A waveguide of width 4 with one bulge

x | 0 | 6 | 9 | 11 | 14 | 17
ceiling | 4 | 3 | 3 | 4 | 5 | 4
floor | 0 | 0 | 0 | 0 | 0 | 0

Two hard walls run straight between these heights, and level beyond them. Bound the eigenvalues λₙ of −∇² below the continuum.

Bounds are rounded outwards (lower ones down, upper ones up). Gaps and percentages come from the printed numbers.

The continuum's edge is π²/16 = 0.6168503. A cross-section of width w costs at least V = π²/w², so the lowest level of −f″ + Vf is a lower bound. Trial states f(x) times the local transverse ground state instead see W = V + (π²(a² + ab + b²)/3 + (a − b)²/4)/w², where a and b are the floor's and ceiling's slopes. So every level of −f″ + Wf is an upper bound (Born–Huang).

x | w | a, b | Ww²
0 to 6 | 4 to 3 | 0, −1/6 | 109π²/108 + 1/144 = 9.968
6 to 9 | 3 | 0, 0 | π² = 9.870
9 to 11 | 3 to 4 | 0, 1/2 | 13π²/12 + 1/16 = 10.75
11 to 14 | 4 to 5 | 0, 1/3 | 28π²/27 + 1/36 = 10.26
14 to 17 | 5 to 4 | 0, −1/3 | 28π²/27 + 1/36 = 10.26

At the energy edge − κ², the solution that decays on the left starts with f′/f = κ. By Sturm, a level lies lower exactly if f has a node or ends with f′/f < −κ. In unit steps, integrate with each step's least V at κ = 0.3, and with its largest W at κ = 0.099. The integration carries unrounded values.

to x | w there | least V | f′/f | largest W | f′/f
1 | 23/6 | 0.617 | 0.300 | 0.678 | 0.154
2 | 11/3 | 0.672 | 0.341 | 0.741 | 0.246
3 | 7/2 | 0.734 | 0.405 | 0.814 | 0.357
4 | 10/3 | 0.806 | 0.482 | 0.897 | 0.469
5 | 19/6 | 0.888 | 0.563 | 0.994 | 0.574
6 | 3 | 0.984 | 0.645 | 1.108 | 0.672
7 | 3 | 1.097 | 0.729 | 1.097 | 0.693
8 | 3 | 1.097 | 0.749 | 1.097 | 0.698
9 | 3 | 1.097 | 0.754 | 1.097 | 0.699
10 | 7/2 | 0.806 | 0.597 | 1.195 | 0.752
11 | 4 | 0.617 | 0.433 | 0.878 | 0.592
12 | 13/3 | 0.526 | 0.301 | 0.641 | 0.395
13 | 14/3 | 0.453 | 0.173 | 0.547 | 0.237
14 | 5 | 0.395 | 0.029 | 0.471 | 0.076
15 | 14/3 | 0.395 | −0.106 | 0.471 | −0.061
16 | 13/3 | 0.453 | −0.204 | 0.547 | −0.131
17 | 4 | 0.526 | −0.257 | 0.641 | −0.112

The first ends above −0.3 with no node, so no level is below 0.5268. The second ends below −0.099, so λ₁ ≤ 0.6071. These and finer steps give these levels, where with V only the first is a bound:

step | levels with V | with W
1 | 0.5302 | 0.6060
1/4 | 0.5513 | 0.5834
1/32 | 0.5580 | 0.5767

Cutting off a lead 1.5 widths down with a Robin wall of coefficient κ leaves a tail that costs at least its threshold minus κ². So λₙ is at least the smaller of that and the cut region's n-th level, which finite elements bound by Lehmann–Goerisch. The same functions, with tails that decay at the rate κ, give upper bounds. Binding is the edge minus the upper bound.

n | κ | lower | upper | binding/edge | gap/binding
1 | 0.2141 | 0.570996 | 0.570998 | 7.43% | 0.0044%

Neumann cuts at x = 0 and 17 leave level 2 at or above 0.7816, so exactly one level lies below the edge. Of the binding energy of λ₁, in steps of 1/32, V gives 128%, and W gives 88%.